Bound states of a network with ten attractive vertices and four leads

The wires are AB, BD, FH, GJ, HK, IL, JL of length 1; BC, DE, DF, EG, GI, KL, KM of length 2. Half-infinite leads start at F, G, J and K. A continuous ψ has the energy ∫ψ′² + Σαψ(vertex)², with α = −1 at B, C, E, F, G, H, I, J, L and M; α = 0 at A, D and K. Count the levels λ = −κ² below the continuum, and bound them.

Bounds on λ and κ are rounded outwards (lower ones down, upper ones up), and for the supersolution κ coth κℓ is rounded down and κ/sinh κℓ up. Percentages and factors come from the printed bounds, and are rounded up.

For given vertex values, named after the vertices, the least energy is approached with ψ linear on the wires and nearly constant on the leads:

A² + 3B²/2 − C²/2 + 2D² + F²/2 + G² + H² + I²/2 + J² + 2K² + 3L²/2 − M²/2 − 2AB − BC − 2BD − DE − DF − EG − 2FH − GI − 2GJ − 2HK − 2IL − 2JL − KL − KM
= (A − B)² − (1/2)(C + B)² + (B − D)² − (1/2)(M + K)² + (D − E/2 − F/2)² − (1/4)(E + F + 2G)² + (1/2)(F + G − 2H)² − (H − G + K)² + (1/2)(I − G − 2L)² + (J − G − L)² + (G − K − 2L)² + (5/2)(K − L)² − 8L².

With five negative squares, there are exactly five negative levels.

Cutting every wire at its midpoint lowers all levels, and forcing ψ = 0 at a vertex's neighbours raises the lowest. Either way, each attractive vertex is left at the centre of a star, whose κ solves one equation.

vertex | cut star | pinned star
B, L | κ[2 tanh(κ/2) + tanh(κ)] = 1, κ ≤ 0.745 | unbound: Σ1/ℓ = 5/2 ≥ 1
C, M | κ[tanh(κ)] = 1, κ ≤ 1.2 | κ[coth(2κ)] = 1, κ ≥ 0.957
E | κ[2 tanh(κ)] = 1, κ ≤ 0.772 | unbound: Σ1/ℓ = 1 ≥ 1
F | κ[1 + tanh(κ/2) + tanh(κ)] = 1, κ ≤ 0.562 | unbound: Σ1/ℓ = 3/2 ≥ 1
G | κ[1 + tanh(κ/2) + 2 tanh(κ)] = 1, κ ≤ 0.474 | unbound: Σ1/ℓ = 2 ≥ 1
H | κ[2 tanh(κ/2)] = 1, κ ≤ 1.044 | unbound: Σ1/ℓ = 2 ≥ 1
I | κ[tanh(κ/2) + tanh(κ)] = 1, κ ≤ 0.888 | unbound: Σ1/ℓ = 3/2 ≥ 1
J | κ[1 + 2 tanh(κ/2)] = 1, κ ≤ 0.624 | unbound: Σ1/ℓ = 2 ≥ 1

So −1.44 ≤ λ₁ ≤ −0.915.

For given vertex values, the least energy plus κ²∫ψ² is a quadratic form. Its matrix Q has the diagonal α + κ×(leads) + Σκ coth κℓ and the off-diagonals −κ/sinh κℓ. At κ = 1.01, (κ coth κℓ, κ/sinh κℓ) is (1.318, 0.849) for ℓ = 1; (1.046, 0.273) for ℓ = 2. Rounded down and applied to (2, 3, 20, 1, 1, 1, 1, 2, 1, 1, 1, 1, 6), Q gives

A: 1.318×2 − 0.849×3 = 0.089
B: 2.682×3 − 0.849×(2 + 1) − 0.273×20 = 0.039
C: 0.046×20 − 0.273×3 = 0.101
D: 3.410×1 − 0.849×3 − 0.273×(1 + 1) = 0.317
E: 1.092×1 − 0.273×(1 + 1) = 0.546
F: 2.374×1 − 0.273×1 − 0.849×2 = 0.403
G: 3.420×1 − 0.273×(1 + 1) − 0.849×1 = 2.025
H: 1.636×2 − 0.849×(1 + 1) = 1.574
I: 1.364×1 − 0.273×1 − 0.849×1 = 0.242
J: 2.646×1 − 0.849×(1 + 1) = 0.948
K: 4.420×1 − 0.849×2 − 0.273×(1 + 6) = 0.811
L: 2.682×1 − 0.849×(1 + 1) − 0.273×1 = 0.711
M: 0.046×6 − 0.273×1 = 0.003

Such a positive vector with no negative row (a supersolution) makes Q positive semidefinite, so λ₁ ≥ −1.0201. In general Q has one negative pivot for each level below −κ². Take the pivots from A to M.

At κ = 1.003 they are 1.31, 2.12, 0.0043, 0.256, 0.785, 1.95, 3.30, 1.26, 1.33, 2.41, 3.82, 1.77, 0.020, and at 1.002 the negative one is D's −0.61, so −1.0061 ≤ λ₁ ≤ −1.0040.
At κ = 0.982 they are 1.30, 2.06, −0.017, 3.80, 1.02, 2.28, 3.25, 1.28, 1.30, 2.36, 3.76, 1.70, 0.00015, and at 0.981 the negative ones are C's −0.018 and M's −0.00080, so −0.9644 ≤ λ₂ ≤ −0.9623.
At κ = 0.651 they are 1.14, 1.27, −0.361, 2.18, 0.443, 1.47, 1.97, 0.681, 0.818, 1.44, 2.02, −0.019, 0.0038, and at 0.65 the negative ones are C's −0.36, L's −0.028 and M's −0.095, so −0.4239 ≤ λ₃ ≤ −0.4225.
At κ = 0.474 they are 1.07, 0.925, −0.561, 1.71, 0.174, 1.01, 0.685, 0.133, 0.244, −5.24, 1.46, −1.03, 0.011, and at 0.473 the negative ones are C's −0.56, J's −7.1, L's −1.1 and M's −0.025, so −0.22468 ≤ λ₄ ≤ −0.22372.
At κ = 0.369 they are 1.04, 0.763, −0.687, 1.47, 0.033, 0.239, −21.3, 0.192, 0.484, 0.574, −14.7, −0.153, 0.040, and at 0.368 the negative ones are C's −0.69, G's −26, K's −16, L's −0.17 and M's −0.018, so −0.13617 ≤ λ₅ ≤ −0.13542.

Against those upper bounds, κ² of the deepest cut stars overstates the binding energies by at most 44%, 50%, a factor of 2.6, a factor of 3.6 and a factor of 4.5, and the supersolution, with κ set just above the numerical ground state's, overstates the first by at most 1.7%.

With R the inverse of the zero-energy form's matrix, changing one α by −1/Rᵥᵥ makes that form singular, and a level passes through zero.

vertex | α | Rᵥᵥ | the count becomes
A | 0 | 91/40 | 6 for α < −40/91 ≈ −0.440
B | −1 | 51/40 | 6 for α < −91/51 ≈ −1.78
C | −1 | −29/40 | 4 for α ≥ 11/29 ≈ 0.379
D | 0 | 11/40 | 6 for α < −40/11 ≈ −3.64
E | −1 | −109/40 | 4 for α ≥ −69/109 ≈ −0.633
F | −1 | −29/40 | 4 for α ≥ 11/29 ≈ 0.379
G | −1 | 11/40 | 6 for α < −51/11 ≈ −4.64
H | −1 | −1/2 | 4 for α ≥ 1
I | −1 | 11/40 | 6 for α < −51/11 ≈ −4.64
J | −1 | 2/5 | 6 for α < −7/2
K | 0 | 11/40 | 6 for α < −40/11 ≈ −3.64
L | −1 | −1/8 | 4 for α ≥ 7
M | −1 | −69/40 | 4 for α ≥ −29/69 ≈ −0.420